Four bosons on a ring with a barrier

Four bosons (ħ = m = 1) move in the continuum on a ring of circumference 16, with −8 ≤ x ≤ 8, in the potential v(x) = 0.5χ[−0.5, 0.5], where χ is 1 on its interval and 0 elsewhere. They have the softened dipolar repulsion w(r) = 0.5/(r² + 0.5625)^(3/2) along the chord r = (16/π)|sin(πΔx/16)|. E is the lowest level without flux. What does a flux Φ of half a quantum do?

Bounds, including those on w and one-particle levels, are rounded outwards (lower ones down, upper ones up). Gaps come from the printed numbers.

The lowest one-particle levels are:
Φ | orbital | free wavenumber | energy to first order in v | certified at least
0 | 1 | 0 | 0 + 0.031 | 0.013
0 | 2, 3 | ±(1/8)π | 0.077 + 0.031 ± 0.030 | 0.077, 0.125
0 | 4, 5 | ±(1/4)π | 0.308 + 0.031 ± 0.028 | 0.311, 0.367
½ | 1, 2 | ±(1/16)π | 0.019 + 0.031 ± 0.031 | 0.019, 0.054
Dropping w gives E ≥ 4 × 0.013 = 0.052, and w ≥ w(16/π) ≥ 0.003 for each of six pairs raises that to 0.070.

A preliminary trial state gives E ≤ 0.49. Bazley's inequality w ≥ P[P(w + c)⁻¹P]⁻¹P − c holds for any projection P and shift c > 0. If P keeps the orbital products with energy under the cutoff 0.49 + 6c, all others stay at or above 0.49, and a finite matrix gives the bound. Projected singly, the pairs in the orbitals (1,1,1,1), even or odd under exchange, would trade means for harmonic means:
pair | number | ⟨w⟩ | 1/⟨1/(w + 0.05)⟩ − 0.05
(1,1) even | 6 | 0.140 | 0.030
First order is about 0.052 + 6 × 0.140 ≈ 0.892. The cutoff 0.79 keeps 43 states and gives 0.335. The best trial state's main configurations in the first eight orbitals have these uncertified weights.
orbitals | energy | in that matrix's lowest state | in the best trial state
(1,1,1,1) | 4 × 0.013 = 0.052 | 0.6108 | 0.4603
(1,1,1,3) | 3 × 0.013 + 0.125 = 0.164 | 0.1817 | 0.2081
(1,1,2,2) | 2 × 0.013 + 2 × 0.077 = 0.180 | 0.1292 | 0.1215
(1,2,3,4) | 0.013 + 0.077 + 0.125 + 0.311 = 0.526 | 0.0126 | 0.0341
(1,3,3,3) | 0.013 + 3 × 0.125 = 0.388 | 0.0119 | 0.0325
(1,1,4,4) | 2 × 0.013 + 2 × 0.311 = 0.648 | 0.0083 | 0.0223
(1,2,2,5) | 0.013 + 2 × 0.077 + 0.367 = 0.534 | 0.0056 | 0.0164
all others | – | 0.0399 | 0.1048

Rayleigh–Ritz gives upper bounds, and gaps are relative to w's effect, 0.403.
c | cutoff | states | lower | upper | gap | time
0.05 | 0.79 | 43 | 0.33 | 0.51 | 45% | 30 ms
0.15 | 1.39 | 116 | 0.388 | 0.478 | 22% | 40 ms
0.3 | 2.29 | 302 | 0.426 | 0.460 | 8.4% | 80 ms
0.7 | 4.69 | 1116 | 0.4473 | 0.4548 | 1.9% | 0.60 s
So 0.4473 ≤ E ≤ 0.4548. The trial state has ⟨Σw⟩ ≈ 0.241 and largest natural occupations 3.096, 0.414, 0.289, 0.104.

The same method encloses the other state.
state | bound without w | main orbitals and weight | lower | upper | minus E
lowest level at Φ = ½ | 0.076 | (1,1,2,2), 31% | 0.5002 | 0.5076 | [0.0454, 0.0603]
The flux raises the ground state by between 0.0454 and 0.0603.

Other repulsions give:
w | ground state at Φ = 0 | at Φ = ½ | shift
0.05/(r² + 0.5625)^(3/2) | [0.1240, 0.1252] | [0.1607, 0.1623] | [0.0355, 0.0383]
0.125/(r² + 0.5625)^(3/2) | [0.2021, 0.2067] | [0.2486, 0.2535] | [0.0419, 0.0514]
0.25/(r² + 0.5625)^(3/2) | [0.3001, 0.3097] | [0.3524, 0.3619] | [0.0427, 0.0618]
0.75/(r² + 0.5625)^(3/2) | [0.546, 0.561] | [0.583, 0.616] | [0.022, 0.070]